Two-sided bounds on the three lowest D° levels of charges −2/3, −1, +4 with masses 6, 1, ∞

Particles 1, 2 and 3 have charges −2/3, −1, +4 and masses 6, 1, ∞, and move in continuous space. With ħ = 1,
H = p₁²/12 + p₂²/2 − 8/(3r₁) − 4/r₂ + 2/(3r₁₂),
where r₁ and r₂ are measured from particle 3.
The D° sector has L = 2 and odd parity. It has no s orbitals, so its continuum starts at E∞ = −16/3, the 2p energy of the pair (1, 3). Enclose its lowest levels E₁ ≤ E₂ ≤ E₃, relative to the binding energies Bₖ = E∞ − Eₖ.

Bounds and the final ranges are rounded outwards (lower ends down, upper ends up). Gaps, shortfalls and percentages in the text come from the printed numbers, unless stated otherwise.

Dropping the repulsion. Removing the positive term 2/(3r₁₂) lowers every level and leaves the hydrogenic energies −64/(3n₁²) − 8/n₂², of which those with both particles above 2p lie in the continuum. So E₁ ≥ −6.2223 (2p3d), E₂ ≥ −5.8334 (2p4d), E₃ ≥ −5.6534 (2p5d) and E₄ ≥ −5.5556 (2p6d). Particle 1's orbital is named first, and the two are coupled to L = 2. The radial functions begin 2p ∝ r₁ exp(−8r₁), 3d ∝ r₂² exp(−(4/3)r₂), 4d ∝ r₂²(1 − (1/3)r₂) exp(−r₂), 5d ∝ r₂²(1 − (8/15)r₂ + 0.0610r₂²) exp(−0.8r₂) and 6d ∝ r₂²(1 − (2/3)r₂ + (8/63)r₂² − 0.00705r₂³) exp(−(2/3)r₂).

Bazley's projection. Part of the repulsion can be put back: summed over the lowest j of these states, Cauchy–Schwarz gives 1/r₁₂ ≥ Σ |m⟩(D⁻¹)ₘₙ⟨n| with Dₘₙ = ⟨m|r₁₂|n⟩. For 2p3d, 2p4d, 2p5d and 2p6d,
D ≈ [2.65, −0.841, −0.329, −0.193; −0.841, 5.26, −1.54, −0.605; −0.329, −1.54, 8.63, −2.37; −0.193, −0.605, −2.37, 12.8],
(2/3)D⁻¹ ≈ [0.271, 0.0512, 0.0224, 0.0107; 0.0512, 0.146, 0.0317, 0.0135; 0.0224, 0.0317, 0.0888, 0.0183; 0.0107, 0.0135, 0.0183, 0.0563],
whose diagonal keeps 92%, 88%, 84% and 76% of their mean repulsions 0.294, 0.166, 0.106 and 0.0738. Adding such a matrix, unrounded, to the j energies and diagonalizing gives the bounds below, for some of the j tried. States left out keep their energies, and are named in brackets where they set a bound.
j | up to | E₁ ≥ | E₂ ≥ | E₃ ≥ | E₄ ≥
1 | 2p3d | −5.9703 | −5.8334 (2p4d) | −5.6534 (2p5d) | −5.5556 (2p6d)
2 | 2p4d | −5.9636 | −5.6931 | −5.6534 (2p5d) | −5.5556 (2p6d)
3 | 2p5d | −5.9617 | −5.6898 | −5.5625 | −5.5556 (2p6d)
4 | 2p6d | −5.9609 | −5.6885 | −5.5616 | −5.4966 (2p7d)
5 | 2p7d | −5.9604 | −5.6879 | −5.5610 | −5.4917
14 | 2p16d | −5.9594 | −5.6868 | −5.5598 | −5.4907

Temple and Lehmann. Take the bound on E₄ as ρ = −5.4907. No level lies between E₃ and ρ, so (H − E₃)(H + 5.4907) ≥ 0. Any ψ with ⟨H⟩ < −5.4907 and variance σ² then gives E₃ ≥ ⟨H⟩ − σ²/(−5.4907 − ⟨H⟩). Temple's bound uses the third Rayleigh–Ritz function, and Lehmann's the function that maximizes the right-hand side, among
ψ = [Aw₂P(Ω) + Aw₁P(Ω − 2)] exp(−8r₁ − 0.67r₂) + [Aw₂P(Ω − 1) + Aw₁P(Ω − 2)] exp(−9.2r₁ − 9.2r₂),
where wⱼ = xⱼ + iyⱼ, A = w₁z₂ − z₁w₂, and each P(n) is any polynomial of degree n in r₁, r₂, r₁₂ (absent for n < 0). For φ = Aw₂ exp(−8r₁ − 0.67r₂), with θᵢ the angle at particle i,
Hφ/φ ≈ −5.5578 − 1.99/r₂ + 2/(3r₁₂),
[H, r₁₂]φ/φ ≈ −10/(3r₁₂) + (4/3) cos θ₁ + 0.67 cos θ₂ + w₁/(w₂r₁₂),
so a factor 1 + (2/7)r₁₂ cancels φ's pole at r₁₂ = 0. The table gives the Ritz upper bound, that function's variance, the two lower bounds, and the gap from Lehmann to Ritz.
Ω | terms | Ritz | σ² | Temple | Lehmann | gap/B₃ | seconds
1 | 5 | −2.17 | 2.60 | – | – | – | 0.01
2 | 16 | −5.5558 | 1.77e-4 | −5.5586 | −5.5582 | 0.011 | 0.03
3 | 38 | −5.55587 | 1.79e-4 | −5.5587 | −5.5574 | 0.0069 | 0.06
4 | 75 | −5.55588 | 1.47e-4 | −5.5582 | −5.55662 | 0.0033 | 0.2
5 | 131 | −5.55589 | 8.41e-5 | −5.5572 | −5.55621 | 0.0014 | 0.6
6 | 210 | −5.555895 | 3.38e-5 | −5.55642 | −5.55601 | 5.2e-4 | 2
Up to Ω = 1 the Ritz value exceeds −5.4907, so no lower bound is given. Interval arithmetic certifies −5.55601 ≤ E₃ ≤ −5.555895, and the upper bound gives the scale B₃ ≈ 0.2226.

A certificate of 10 terms:
ψ = (1 − 0.451r₂ + 0.0161r₁₂ + 0.0436r₂² − 0.000852r₁r₂ − 0.00538r₂r₁₂ + 0.000851r₁r₁₂ + 0.000396r₂²r₁₂) Aw₂ exp(−8r₁ − 0.67r₂) + (−5.07r₂² + 6.35r₂r₁₂) Aw₂ exp(−9.2r₁ − 9.2r₂)
has ⟨H⟩ ≈ −5.55586 and σ² ≈ 1.10e-4. Subtracting 1.10e-4/0.06516 gives E₃ ≥ −5.5576, which is 0.0077 B₃ short of the upper bound. Refitting without each term in turn, with unrounded coefficients, multiplies the shortfall by 39, 44, 1.4, 47, 1.0, 1.4, 1.0, 1.3, 1.0, 1.1.

Where the slack in E₃ is. By quadrature, each range of the larger distance holds these shares of the Ritz function's probability and variance:
max(r₁, r₂) | probability at Ω = 4 | σ² at Ω = 2 | σ² at Ω = 4
below 0.1 | < 0.1% | 0.1% | 1.0%
0.1 to 1 | 0.2% | 51.0% | 72.7%
1 to 10 | 36.3% | 47.3% | 23.2%
10 to 30 | 63.5% | 1.6% | 3.1%
above 30 | < 0.1% | < 0.1% | < 0.1%

Level 2. The lower bound on E₃, rounded down, now serves as ρ = −5.557, with
ψ = [Aw₂P(Ω) + Aw₁P(Ω − 2)] exp(−8r₁ − 1.1r₂) + [Aw₂P(Ω − 1) + Aw₁P(Ω − 2)] exp(−9.2r₁ − 9.2r₂). Its first term has Hφ/φ ≈ −5.9383 − 0.7/r₂ + 2/(3r₁₂).
Ω | terms | Ritz | σ² | Temple | Lehmann | gap/B₂ | seconds
1 | 5 | −5.607 | 0.0518 | −6.7 | −5.96 | 1.0 | 0.02
2 | 16 | −5.673 | 0.0127 | −5.79 | −5.694 | 0.060 | 0.08
3 | 38 | −5.6804 | 0.00283 | −5.704 | −5.6820 | 0.0046 | 0.2
4 | 75 | −5.68116 | 3.57e-4 | −5.6841 | −5.68131 | 4.3e-4 | 0.4
5 | 131 | −5.681216 | 3.29e-5 | −5.68149 | −5.681232 | 4.6e-5 | 0.9
6 | 210 | −5.6812192 | 2.14e-6 | −5.681237 | −5.6812211 | 5.5e-6 | 3
At Ω = 2, by the unrounded values, Lehmann gives up about 0.0035 in ⟨H⟩ to cut σ² from 0.0127 to 0.00271. So −5.6812211 ≤ E₂ ≤ −5.6812192, and the upper bound gives the scale B₂ ≈ 0.3479.

A certificate of 9 terms:
ψ = (1 − 0.185r₂ + 0.0994r₁₂ + 0.0282r₂² − 0.0183r₁r₂ + 0.0184r₁r₁₂ − 0.0226r₁₂² − 0.0185r₂³ + 0.00145r₁₂³) Aw₂ exp(−8r₁ − 1.1r₂)
has ⟨H⟩ ≈ −5.67922 and σ² ≈ 3.80e-4. Subtracting 3.80e-4/0.12222 gives E₂ ≥ −5.6824, which is 0.0034 B₂ short of the upper bound. Refitted without each term in turn, the shortfall grows by factors of 71, 3.0, 2.2, 1.3, 1.1, 1.1, 1.7, 12, 1.3.

Uncertified moments of three trial functions for E₂, where a cusp is the mean logarithmic slope of ψ/A at contact:
function | Ritz, Ω = 2 | Lehmann, Ω = 2 | Ritz, Ω = 6
⟨r₁⟩ | 0.3126 | 0.3126 | 0.3126
⟨r₂⟩ | 5.516 | 5.227 | 6.286
⟨r₁₂⟩ | 5.528 | 5.240 | 6.296
⟨1/r₁₂⟩ | 0.2352 | 0.2585 | 0.2079
cusp in r₁ (Kato's value: −8) | −8.000 | −8.000 | −8.000

Level 1. The lower bound on E₂, rounded down, now serves as ρ = −5.682, with
ψ = [Aw₂P(Ω) + Aw₁P(Ω − 2)] exp(−8r₁ − 1.4r₂) + [Aw₂P(Ω − 1) + Aw₁P(Ω − 2)] exp(−9.2r₁ − 9.2r₂). Its first term has Hφ/φ ≈ −6.3133 + 0.2/r₂ + 2/(3r₁₂).
Ω | terms | Ritz | σ² | Temple | Lehmann | gap/B₁ | seconds
0 | 1 | −5.91 | 0.0321 | −6.06 | −6.06 | 0.24 | 0.01
1 | 5 | −5.9495 | 0.00459 | −5.967 | −5.9553 | 0.0094 | 0.02
2 | 16 | −5.95205 | 5.93e-4 | −5.9543 | −5.95245 | 6.5e-4 | 0.06
3 | 38 | −5.952177 | 6.14e-5 | −5.95241 | −5.952236 | 9.5e-5 | 0.1
4 | 75 | −5.95218325 | 7.51e-6 | −5.952212 | −5.9521910 | 1.3e-5 | 0.3
5 | 131 | −5.95218351 | 7.95e-7 | −5.9521865 | −5.95218437 | 1.4e-6 | 1
6 | 210 | −5.95218353 | 9.53e-8 | −5.95218389 | −5.95218364 | 1.8e-7 | 3
At Ω = 2, by the unrounded values, Lehmann gives up about 3.3e-4 in ⟨H⟩ to cut σ² from 5.93e-4 to 1.96e-4. So −5.95218364 ≤ E₁ ≤ −5.95218353, and the upper bound gives the scale B₁ ≈ 0.6189.

A certificate of 8 terms:
ψ = (1 + 0.12r₂ + 0.15r₁₂ + 0.082r₂² − 0.078r₁r₂ + 0.078r₁r₁₂ − 0.036r₁₂² + 0.0032r₁₂³) Aw₂ exp(−8r₁ − 1.4r₂)
has ⟨H⟩ ≈ −5.951978 and σ² ≈ 1.13e-4. Subtracting 1.13e-4/0.269978 gives E₁ ≥ −5.95240, which is 3.5e-4 B₁ short of the upper bound. Refitted without each term in turn, the shortfall grows by factors of 230, 2.7, 3.7, 13, 1.8, 1.8, 2.2, 1.6.

What mattered for E₁. With the space at Ω = 4 restricted in one way at a time, the unrounded bounds lie this far from the unrounded Ritz value at Ω = 6, in units of B₁:
restriction | terms | Ritz above | Lehmann below
full space | 75 | 4.4e-7 | 1.2e-5
without exp(−9.2r₁ − 9.2r₂) | 45 | 8.5e-7 | 2.4e-5
no r₁₂ in P | 37 | 1.4e-4 | 0.0026
even powers of r₁₂ in P | 49 | 1.2e-5 | 5.2e-4
P linear in r₁₂ | 59 | 8.2e-7 | 3.3e-5
P quadratic in r₁₂ | 70 | 4.4e-7 | 1.2e-5
only the factor Aw₂ | 55 | 2.4e-5 | 2.4e-4
exact cusps for each factor and exponential | 46 | 7.8e-6 | 2.4e-4

Bazley's slack. At j = 14, with an eigenvector of about 0.981 2p3d − 0.19 2p4d − 0.046 2p5d − 0.022 2p6d + …, the bound E₁ ≥ −5.9594 falls short of the best upper bound by 0.012 B₁. By the unrounded bounds, adding the single state 3p3d recovers 0.15% of the shortfall, 3d3p 0.67%, 3p4d 0.0073%, 3d4p 0.011%, 3d4f 1.9% and 4p3d 0.014%. These gains needn't add, and these states together recover 2.8%.

What follows. Far out, particle 2 feels −10/(3r), so B = 50/(9ν²) defines an effective quantum number ν. The last 3 columns show how far each lower bound falls short of the best upper one, divided by that level's scale.
k | Bₖ | ν | no repulsion | Bazley | Lehmann
1 | 0.61885019 to 0.61885031 | 2.9962 to 2.9963 | 0.44 | 0.012 | 1.8e-7
2 | 0.3478858 to 0.3478878 | 3.9961 to 3.9962 | 0.44 | 0.016 | 5.5e-6
3 | 0.222561 to 0.222677 | 4.994 to 4.997 | 0.44 | 0.018 | 5.2e-4